Casimir bounds for a Heisenberg magnet in a field on a graph of six sites and eight bonds

Site i has spin sᵢ and spin vector Sᵢ (ħ = 1). Enclose the lowest eigenvalue E₀ of
  H = 3S₁·S₂ + 2S₁·S₃ + 2S₂·S₃ − S₂·S₄ + 3S₃·S₄ + 3S₃·S₅ + 3S₄·S₆ + 3S₅·S₆ − 8Σᵢ Sᵢᶻ, with all spins 1

Bounds are rounded outwards (lower ones down, upper ones up). Percentages come from the rounded numbers as printed.

Giving each term its own lowest eigenvalue, E₀ ≥ −87. Larger blocks can do better, and the addition of angular momenta solves some of them.

If the spins of two groups of sites add up to p ≥ q, the scalar product of their spin vectors is at least −q(p + 1). Two groups of sites whose spins add up to p and q have, at total spin S, a scalar product of at least [S(S+1) − p(p+1) − q(q+1)]/2. When a block's field μ equals one of its allowed values of S, S(S+1)/2 − μS is least there. Allowing single bonds to take shares of the field, write H as the sum of the left sides in
  2(−S₂·S₄) ≥ −2
  3[S₁·S₂ − 2(S₁ + S₂)ᶻ] ≥ 3[(6 − 2·2)/2 − 4] = −9
  2[S₁·S₃ − (S₁ + S₃)ᶻ] ≥ 2[(2 − 2·2)/2 − 1] = −4
  2S₂·S₃ ≥ −2·1·2 = −4
  S₂·S₄ − 2(S₂ + S₄)ᶻ ≥ (6 − 2·2)/2 − 4 = −3
  3[S₃·S₄ − (S₃ + S₄)ᶻ] ≥ 3[(2 − 2·2)/2 − 1] = −6
  3[S₃·S₅ − (S₃ + S₅)ᶻ] ≥ −6
  3[S₄·S₆ − (S₄ + S₆)ᶻ] ≥ −6
  S₅·S₆ − (S₅ + S₆)ᶻ ≥ (2 − 2·2)/2 − 1 = −2
  2[S₅·S₆ − 2(S₅ + S₆)ᶻ] ≥ 2[(6 − 2·2)/2 − 4] = −6
The shared terms add up: −2 + 1 = −1 for S₂·S₄; −3·2 − 2 = −8 for S₁ᶻ; −3·2 − 1·2 = −8 for S₂ᶻ; −2 − 3 − 3 = −8 for S₃ᶻ; −1·2 − 3 − 3 = −8 for S₄ᶻ; −3 − 1 − 2·2 = −8 for S₅ᶻ, S₆ᶻ; 1 + 2 = 3 for S₅·S₆. So E₀ ≥ −48.

Allowing stars (a site with some of its neighbours), write H as the sum of the left sides in
  −S₂·S₄ ≥ −1
  S₁·S₂ − (S₁ + S₂)ᶻ ≥ −2
  2[S₁·S₂ − 2(S₁ + S₂)ᶻ] ≥ −6
  S₃·S₄ − (S₃ + S₄)ᶻ ≥ −2
  S₃·S₅ − (S₃ + S₅)ᶻ ≥ −2
  2[S₄·S₆ − (S₄ + S₆)ᶻ] ≥ −4
  S₄·S₆ − 2(S₄ + S₆)ᶻ ≥ −3
  2[S₅·S₆ − (S₅ + S₆)ᶻ] ≥ −4
  S₅·S₆ − 2(S₅ + S₆)ᶻ ≥ −3
  (3/2)[S₃·(S₁ + S₄) − 2(S₁ + S₃ + S₄)ᶻ] ≥ (3/2)[(6 − 2 − 6)/2 − 4] = −15/2
  (3/2)[S₃·(S₂ + S₅) − 2(S₂ + S₃ + S₅)ᶻ] ≥ −15/2
  (1/2)S₃·(S₁ + S₂ + S₄ + S₅) ≥ −(1/2)·1·5 = −5/2
Here 1 + 2 = 3 for S₁·S₂; −1 − 2·2 − (3/2)·2 = −8 for S₁ᶻ, S₂ᶻ; 1 + 3/2 + 1/2 = 3 for S₃·S₄, S₃·S₅; −1 − 1 − (3/2)·2 − (3/2)·2 = −8 for S₃ᶻ; −1 − 2 − 1·2 − (3/2)·2 = −8 for S₄ᶻ, S₅ᶻ; 2 + 1 = 3 for S₄·S₆, S₅·S₆; −2 − 1·2 − 2 − 1·2 = −8 for S₆ᶻ; 3/2 + 1/2 = 2 for S₁·S₃, S₂·S₃. So E₀ ≥ −89/2 = −44.5.

Over all pairs of a group with total spin S, Σ Sᵢ·Sⱼ = [S(S+1) − Σ sᵢ(sᵢ+1)]/2. Allowing fully connected groups, write H as the sum of the left sides in
  −S₂·S₄ ≥ −1
  S₁·S₂ − 2(S₁ + S₂)ᶻ ≥ −3
  S₄·S₆ − 2(S₄ + S₆)ᶻ ≥ −3
  S₅·S₆ − 2(S₅ + S₆)ᶻ ≥ −3
  2S₃·(S₄ + S₅) ≥ −2·1·3 = −6
  S₃·(S₄ + S₅) − 2(S₃ + S₄ + S₅)ᶻ ≥ (6 − 2 − 6)/2 − 4 = −5
  2[S₆·(S₄ + S₅) − 2(S₄ + S₅ + S₆)ᶻ] ≥ 2[(6 − 2 − 6)/2 − 4] = −10
  2[S₁·S₂ + S₁·S₃ + S₂·S₃ − 3(S₁ + S₂ + S₃)ᶻ] ≥ 2[(12 − 3·2)/2 − 9] = −12
Here 1 + 2 = 3 for S₁·S₂, S₄·S₆, S₅·S₆; −1·2 − 2·3 = −8 for S₁ᶻ, S₂ᶻ, S₃ᶻ; −1·2 − 1·2 − 2·2 = −8 for S₄ᶻ, S₆ᶻ, S₅ᶻ; 2 + 1 = 3 for S₃·S₄, S₃·S₅. So E₀ ≥ −43.

Allowing bipartite blocks (two groups with every bond between them), write H as the sum of the left sides in
  −S₂·S₄ ≥ −1
  (5/3)[S₁·S₂ − 2(S₁ + S₂)ᶻ] ≥ (5/3)[(6 − 2·2)/2 − 4] = −5
  (7/12)[S₄·S₆ − 2(S₄ + S₆)ᶻ] ≥ (7/12)[(6 − 2·2)/2 − 4] = −7/4
  (7/12)[S₅·S₆ − 2(S₅ + S₆)ᶻ] ≥ −7/4
  S₃·(S₄ + S₅) ≥ −1·3 = −3
  (1/12)[S₃·(S₄ + S₅) − 2(S₃ + S₄ + S₅)ᶻ] ≥ (1/12)[(6 − 2 − 6)/2 − 4] = −5/12
  (1/3)[S₃·(S₁ + S₂ + S₄) − 3(S₁ + S₂ + S₃ + S₄)ᶻ] ≥ (1/3)[(12 − 2 − 12)/2 − 9] = −10/3
  (1/3)[S₃·(S₁ + S₂ + S₅) − 3(S₁ + S₂ + S₃ + S₅)ᶻ] ≥ −10/3
  (5/6)[S₆·(S₄ + S₅) − 3(S₄ + S₅ + S₆)ᶻ] ≥ (5/6)[(12 − 2 − 6)/2 − 9] = −35/6
  (4/3)[S₁·S₂ + S₁·S₃ + S₂·S₃ − 2(S₁ + S₂ + S₃)ᶻ] ≥ (4/3)[(6 − 3·2)/2 − 4] = −16/3
  (19/12)[(S₃ + S₆)·(S₄ + S₅) − 2(S₃ + S₄ + S₅ + S₆)ᶻ] ≥ (19/12)[(6 − 2·6)/2 − 4] = −133/12
Here 5/3 + 4/3 = 3 for S₁·S₂; −(5/3)·2 − (1/3)·3 − (1/3)·3 − (4/3)·2 = −8 for S₁ᶻ, S₂ᶻ; 7/12 + 5/6 + 19/12 = 3 for S₄·S₆, S₅·S₆; −(7/12)·2 − (1/12)·2 − (1/3)·3 − (5/6)·3 − (19/12)·2 = −8 for S₄ᶻ, S₅ᶻ; −(7/12)·2 − (7/12)·2 − (5/6)·3 − (19/12)·2 = −8 for S₆ᶻ; 1 + 1/12 + 1/3 + 19/12 = 3 for S₃·S₄, S₃·S₅; −(1/12)·2 − (1/3)·3 − (1/3)·3 − (4/3)·2 − (19/12)·2 = −8 for S₃ᶻ; 1/3 + 1/3 + 4/3 = 2 for S₁·S₃, S₂·S₃. So E₀ ≥ −251/6 ≥ −41.8334.

For an upper bound, take the state with
  S₂ + S₄ + S₅ (spin 3) and S₃ coupled to spin 2 up, with scalar product −4 and ⟨S₂ᶻ⟩ = ⟨S₄ᶻ⟩ = ⟨S₅ᶻ⟩ = 8/9, ⟨S₃ᶻ⟩ = −2/3
  S₁ᶻ = S₆ᶻ = 1
In a group of sites at its largest spin p, Sᵢ acts as sᵢ/p times the group's spin, and an inner bond gives sᵢsⱼ. The moments follow from a rule: if spins p and q are coupled to total spin S with Sᶻ = S, the first has the mean z component [S(S+1) + p(p+1) − q(q+1)]/(2S + 2). A bond between separate factors of the state gives ⟨Sᵢᶻ⟩⟨Sⱼᶻ⟩. This gives ⟨H⟩ = 3·(8/9) + 2·(−2/3) + 2·(−4/3) − 1 + 3·(−4/3) + 3·(−4/3) + 3·(8/9) + 3·(8/9) − 8·4 = −37.

Hence −41.8334 ≤ E₀ ≤ −37, a gap of 13% of the trial energy's depth below the spectrum's mean (at 0). Numerically (uncertified) E₀ ≈ −38.6321, so the lower bound has 66% of the slack.